Ground-state bootstrap of a Kerr oscillator with one- and four-photon driving

A bosonic mode a has, with no cut-off on the number of quanta,
  H = a†²a² − 0.5(a† + a) − 0.1(a†⁴ + a⁴).
Bound its lowest eigenvalue E₀ on both sides.

Bounds, including derived ones, are rounded outwards (lower ones down, upper ones up). Widths and growth factors come from the printed numbers, and keep two significant digits.

Means are taken in a ground state, averaged over complex conjugation, so they are real. The equation of motion is
  [a, H] = −0.4a†³ + 2a†a² − 0.5
For y(m, n) = ⟨a†ᵐaⁿ⟩, stationarity is the recursion
  0.4n y(m + 3, n − 1) + 2(m − n) y(m + 1, n + 1) − 0.4m y(m − 1, n + 3) + 0.6n(n − 1) y(m + 2, n − 2) + (m − n)(m + n − 1) y(m, n) − 0.6m(m − 1) y(m − 2, n + 2) + 0.5n y(m, n − 1) − 0.5m y(m − 1, n) + 0.4n(n − 2)(n − 1) y(m + 1, n − 3) − 0.4m(m − 2)(m − 1) y(m − 3, n + 1) + 0.1n(n − 3)(n − 2)(n − 1) y(m, n − 4) − 0.1m(m − 3)(m − 2)(m − 1) y(m − 4, n) = 0
Some of its first cases, as ⟨[O, H]⟩ = 0, are
  O = a: −0.4⟨a³⟩ + 2⟨a†a²⟩ − 0.5 = 0
  O = a²: 3.2⟨a†a³⟩ + 0.8⟨a²⟩ − ⟨a⟩ = 0
  O = a†a²: 0.4⟨a⁵⟩ − 0.8⟨a†a⁴⟩ + 2⟨a†²a³⟩ − 1.2⟨a³⟩ + 2⟨a†a²⟩ + 0.5⟨a²⟩ − ⟨a†a⟩ = 0
  O = a³: 6⟨a†a⁴⟩ − 1.2⟨a†²a³⟩ + 6⟨a³⟩ − 3.6⟨a†a²⟩ − 1.5⟨a²⟩ − 2.4⟨a⟩ = 0
No operator lowers the ground energy, so ⟨O†[H, O]⟩ ≥ 0:
  O = a: 0.4⟨a⁴⟩ − 2⟨a†²a²⟩ + 0.5⟨a⟩ ≥ 0
  O = a†: −0.4⟨a⁴⟩ + 2⟨a†²a²⟩ + 4⟨a†a⟩ − 0.5⟨a⟩ ≥ 0
  O = a†a: 1.6⟨a⁴⟩ + 0.5⟨a⟩ ≥ 0
  O = a²: 0.8⟨a†a⁵⟩ − 4⟨a†³a³⟩ + 1.2⟨a⁴⟩ − 2⟨a†²a²⟩ + ⟨a†a²⟩ ≥ 0
  O = a†²: −0.8⟨a†a⁵⟩ + 4⟨a†³a³⟩ − 2.8⟨a⁴⟩ + 26⟨a†²a²⟩ − ⟨a†a²⟩ + 32⟨a†a⟩ − 2⟨a⟩ + 4 ≥ 0

For a short certificate, H equals −0.69 + v†Gv, where the positive pivots of G's Gaussian elimination show that it is a sum of squares:
  v = (a², a†a, a†², a, a†, 1), G = [0.77217, 0.03396, −0.1, −0.2755, 0.00314, −0.0086; 0.03396, 0.2106, −0.03396, 0.26057, 0.01806, −0.3687; −0.1, −0.03396, 0.01723, −0.00314, −0.00313, 0.0535; −0.2755, 0.26057, −0.00314, 0.455745, 0.02302, −0.4793; 0.00314, 0.01806, −0.00313, 0.02302, 0.002135, −0.0325; −0.0086, −0.3687, 0.0535, −0.4793, −0.0325, 0.653405], pivots ≈ 0.77, 0.21, 1.0×10⁻⁴, 0.0011, 1.7×10⁻⁴, 0.0023
So E₀ ≥ −0.69.

By themselves, squares O†O with O above degree 2 add nothing, since their leading terms can't cancel. They count in the rows that impose both ⟨O†O⟩ ≥ 0 and ⟨O†[H, O]⟩ ≥ 0. The table has the least and greatest ⟨H⟩ that the constraints allow, for all O up to a degree, from exactly checked semidefinite duals. The width between them is relative to 0.155, the best upper bound's gain over the best coherent state, whose energy is about −0.509.

constraints | free moments | lower | upper | width | seconds
squares only | 8 | −0.688 | none | — | 0.009
both, degree 2 | 9 | −0.688 | −0.020 | 4.3 | 0.02
both, degree 3 | 12 | −0.66446 | −0.561 | 0.67 | 0.03
both, degree 4 | 15 | −0.663629659 | −0.6636273 | 1.5×10⁻⁵ | 0.05
both, degree 5 | 18 | −0.663629559 | −0.663629558 | 6.5×10⁻⁹ | 0.1

A trial state with 70 oscillator states gives E₀ ≤ −0.663629558. With constraints left out at degree 4, each bound's distance from the opposite end of the best interval, [−0.663629559, −0.663629558], grows by the factor in brackets:

restriction | lower | upper
O above degree 2 only annihilates | −0.682 (×1.8×10⁵) | −0.261 (×1.8×10⁵)
O above degree 2 has at most one creation operator | −0.6726 (×89000) | −0.266 (×1.8×10⁵)
⟨O†[H, O]⟩ ≥ 0 only to degree 3, stationarity kept | −0.66362979 (×2.3) | −0.6636260 (×1.6)
⟨O†O⟩ only to degree 3 | −0.66396 (×3300) | −0.647 (×7400)

With ⟨H⟩ at most the trial state's energy, the constraints bound other means, beside uncertified values.

mean of | certified at degree 4 | an optimum with squares only
a†a | [0.70680, 0.70681] | 0.77
a†²a² | [0.16959, 0.16960] | 0.20
a† + a | [1.44821, 1.44823] | 1.48
a†² + a² | [0.58556, 0.58557] | 0.55

The best coherent state, rounded to a = 0.7, gives E₀ ≤ −0.507. On the Fock states |0⟩, |1⟩, |2⟩, |3⟩, |5⟩,
  H = [0, −0.5, 0, 0, 0; −0.5, 0, −0.5√2, 0, −0.2√30; 0, −0.5√2, 2, −0.5√3, 0; 0, 0, −0.5√3, 6, 0; 0, −0.2√30, 0, 0, 20],
and the vector (0.78, 1, 0.28, 0.04, 0.05) gives E₀ ≤ −0.643. The ratio ⟨a†²a²⟩/⟨a†a⟩² is in [0.3394, 0.3395], so the number distribution is narrower than Poisson's. The variance of a + a† is in [0.9017, 0.9019], below the vacuum's 1.